Bounds on the magnetization curve of the mixed-spin (1, 1/2) Heisenberg antiferromagnet on a planar tiling (3⁶; 3².6; 3².6.3².6.3².6), J = (1/3, 1, 1)

Spins 1 (A and B sites) and 1/2 (C sites) sit on an infinite planar tiling with the polygons (3⁶; 3².6; 3².6.3².6.3².6) around its vertices. Its 2D cell has five sites (A, B, C1 to C3), and C1(1,0) is C1 shifted by (1,0) cells. Each cell's twelve bonds form three symmetry classes:
class 1, J₁ = 1/3: B–C1, B–C2, B–C3 (making three-arm stars)
class 2, J₂ = 1: A–C1, A–C1(1,0), A–C2(1,0), A–C2(0,1), A–C3, A–C3(0,1) (making a connected net)
class 3, J₃ = 1: A–B, A–B(1,0), A–B(0,1) (making a connected net)
H = Σ J Sᵢ·Sⱼ − h Σ Sᶻᵢ counts each bond once, with ħ = 1. Bound the ground-state energy per site e at every h ≥ 0, and the field h* at which all spins become polarized.

Decimal bounds and ranges are rounded outwards (lower ends down, upper ends up). Gaps come from the rounded bounds.

Let c₁, c₂, c₃ be the mean of ⟨S·S⟩ over each class, and m that of ⟨Sᶻ⟩, which by site letter is m = (1/5)m(A) + (1/5)m(B) + (3/5)m(C). Then e = (1/5)c₁ + (6/5)c₂ + (3/5)c₃ − hm. A piece with total spin T has Tᶻ ≤ T, so any rising line under its levels, plotted against T, is an operator inequality in Tᶻ. Averaged over the piece's symmetry copies, it holds for these means in any state. S₁, S₂, … are a piece's spins as listed, and a sum of spins shares its letter with its quantum number.

The bond C1–B has levels −1, 1/2 at T = 1/2, 3/2, so c₁ ≥ max[−1, (3/2)m(B) + (3/2)m(C) − 7/4].
The bond C1–A likewise gives c₂ ≥ max[−1, (3/2)m(A) + (3/2)m(C) − 7/4].
The bond A–B has levels −2, −1, 1 at T = 0, 1, 2, so c₃ ≥ max[−2, m(A) + m(B) − 2, 2m(A) + 2m(B) − 3].
(a) On the four-arm star {A, C1, C3, C1(1,0), B}, K = S₂+S₃+S₄+S₅ and T = S₁+K give S₁·K = (1/2)T(T+1) − (1/2)K(K+1) − 1. Its lowest level for each T is −5/2, −7/2, −1, 5/2 at T = 1/2, 3/2, 5/2, 7/2, and Tᶻ averages to m(A) + m(B) + 3m(C). So
  3c₂ + c₃ ≥ max[−7/2, (5/2)m(A) + (5/2)m(B) + (15/2)m(C) − 29/4, (7/2)m(A) + (7/2)m(B) + (21/2)m(C) − 39/4].
(b) On the triangle {C3, A, B}, T = S₁+S₂+S₃ gives S₁·S₂ + S₁·S₃ + S₂·S₃ = (1/2)T(T+1) − 19/8. Its lowest level for each T is −2, −1/2, 2 at T = 1/2, 3/2, 5/2, and Tᶻ averages to m(A) + m(B) + m(C). So
  c₁ + c₂ + c₃ ≥ max[−2, (3/2)m(A) + (3/2)m(B) + (3/2)m(C) − 11/4, (5/2)m(A) + (5/2)m(B) + (5/2)m(C) − 17/4].
(c) On the 5-site piece {A, B(1,0), B, C1, C3}, K = S₄+S₅, L = S₃+K, M = S₂+L and T = S₁+M give 2S₁·M + S₃·K = T(T+1) − M(M+1) + (1/2)L(L+1) − (1/2)K(K+1) − 3. Its lowest level for each T is −6, −7, −7, −1, 7 at T = 0, 1, 2, 3, 4, and Tᶻ averages to m(A) + 2m(B) + 2m(C). So
  2c₁ + 4c₂ + 4c₃ ≥ max[−7, 6m(A) + 12m(B) + 12m(C) − 19, 8m(A) + 16m(B) + 16m(C) − 25].

Minimizing e under these, with c₁ ≤ 1/2, c₂ ≤ 1/2, c₃ ≤ 1, |m(A)| ≤ 1, |m(B)| ≤ 1 and |m(C)| ≤ 1/2, gives a broken line:
h | optimal c₁, c₂, c₃ | optimal m(A), m(B), m(C) | e ≥
0 to 9/2 | −1/2, −1, −1/2 | 0, 0, 1/2 | −8/5 − (3/10)h
9/2 to 6 | 1/2, −1/3, −5/3 | 4/9, −1/9, 1/2 | −13/10 − (11/30)h
6 to 9 | 1/2, 0, −1 | 2/3, 1/3, 1/2 | −1/2 − (1/2)h
above 9 | 1/2, 1/2, 1 | 1, 1, 1/2 | 13/10 − (7/10)h
As e is concave in h, and its slope is at least −7/10, only the corners need proof, each by a positive combination of the inequalities:
  h = 0: e = (3/10)(3c₂ + c₃) + (1/10)(c₁ + c₂ + c₃) + (1/10)(c₁ + 2c₂ + 2c₃) ≥ −21/20 − 1/5 − 7/20 = −8/5
  h = 9/2: e = (3/10)(−m(C)) + (3/20)(6c₂ + 2c₃ − 5m(A) − 5m(B) − 15m(C)) + (1/20)(2c₁ + 2c₂ + 2c₃ − 3m(A) − 3m(B) − 3m(C)) + (1/10)(c₁ + 2c₂ + 2c₃) ≥ −3/20 − 87/40 − 11/40 − 7/20 = −59/20
  h = 6: e = (4/5)(−m(C)) + (1/15)(c₃ − m(A) − m(B)) + (1/6)(6c₂ + 2c₃ − 5m(A) − 5m(B) − 15m(C)) + (1/10)(2c₁ + 2c₂ + 2c₃ − 3m(A) − 3m(B) − 3m(C)) ≥ −2/5 − 2/15 − 29/12 − 11/20 = −7/2
  h = 9: e = (7/5)(−m(C)) + (1/15)(c₃ − 2m(A) − 2m(B)) + (1/6)(6c₂ + 2c₃ − 7m(A) − 7m(B) − 21m(C)) + (1/10)(2c₁ + 2c₂ + 2c₃ − 5m(A) − 5m(B) − 5m(C)) ≥ −7/10 − 1/5 − 13/4 − 17/20 = −5

Trial states give upper bounds. In the cone state the spins have azimuth 0° at A, 180° at B, 180° at C1, 180° at C2, 180° at C3 in every cell, and one polar angle θ. So e ≤ −(11/10) sin²θ + (13/10) cos²θ − (7/10)h cos θ, which is least at cos θ = (7/48)h, up to 1.
State 1 has A down and the rest up: c₁ = 1/2, c₂ = −1/2, c₃ = −1 and m = 3/10, so e ≤ −11/10 − (3/10)h.
State 2 has all spins up: c₁ = 1/2, c₂ = 1/2, c₃ = 1 and m = 7/10, so e ≤ 13/10 − (7/10)h.

The pieces are added one at a time below. Gaps are relative to 1.100, the size of the trial energy at h = 0. The last column is what the inequalities allow once e is at most the trial energy, before that is rounded.
h | e ≥ from bonds | with (a) | with (b) | with (c) | e ≤ | gap | m over its saturated value
0 | −2.600 | −2.000 | −1.700 | −1.600 | −1.100 (state 1) | 45% | ≤ 0.58
2 | −3.200 | −2.600 | −2.300 | −2.200 | −1.700 (state 1) | 45% | 0.07 to 0.65
4 | −3.800 | −3.200 | −2.900 | −2.800 | −2.300 (state 1) | 45% | 0.25 to 0.78
6 | −4.700 | −3.800 | −3.500 | −3.500 | −2.937 (cone) | 51% | 0.31 to 0.99
8 | −5.700 | −4.700 | −4.500 | −4.500 | −4.300 (state 2) | 18% | 0.57 to 1.00

Above h = 9 the lower bound equals the polarized state's energy, so h* ≤ 9. The cone is lower than that state up to h = 48/7. Small tilts εu, with u = 7, −4, −2, −2, −2 on A, B, C1, C2, C3, do better. As Σ(uᵢ − uⱼ)² is 12, 486 and 363 by class, they change a cell's energy by ε²/2 times hΣSᵢuᵢ² − ΣJSᵢSⱼ(uᵢ − uⱼ)² = 71h − 608, which is negative for h < 608/71. So 8.563 ≤ h* ≤ 9.000.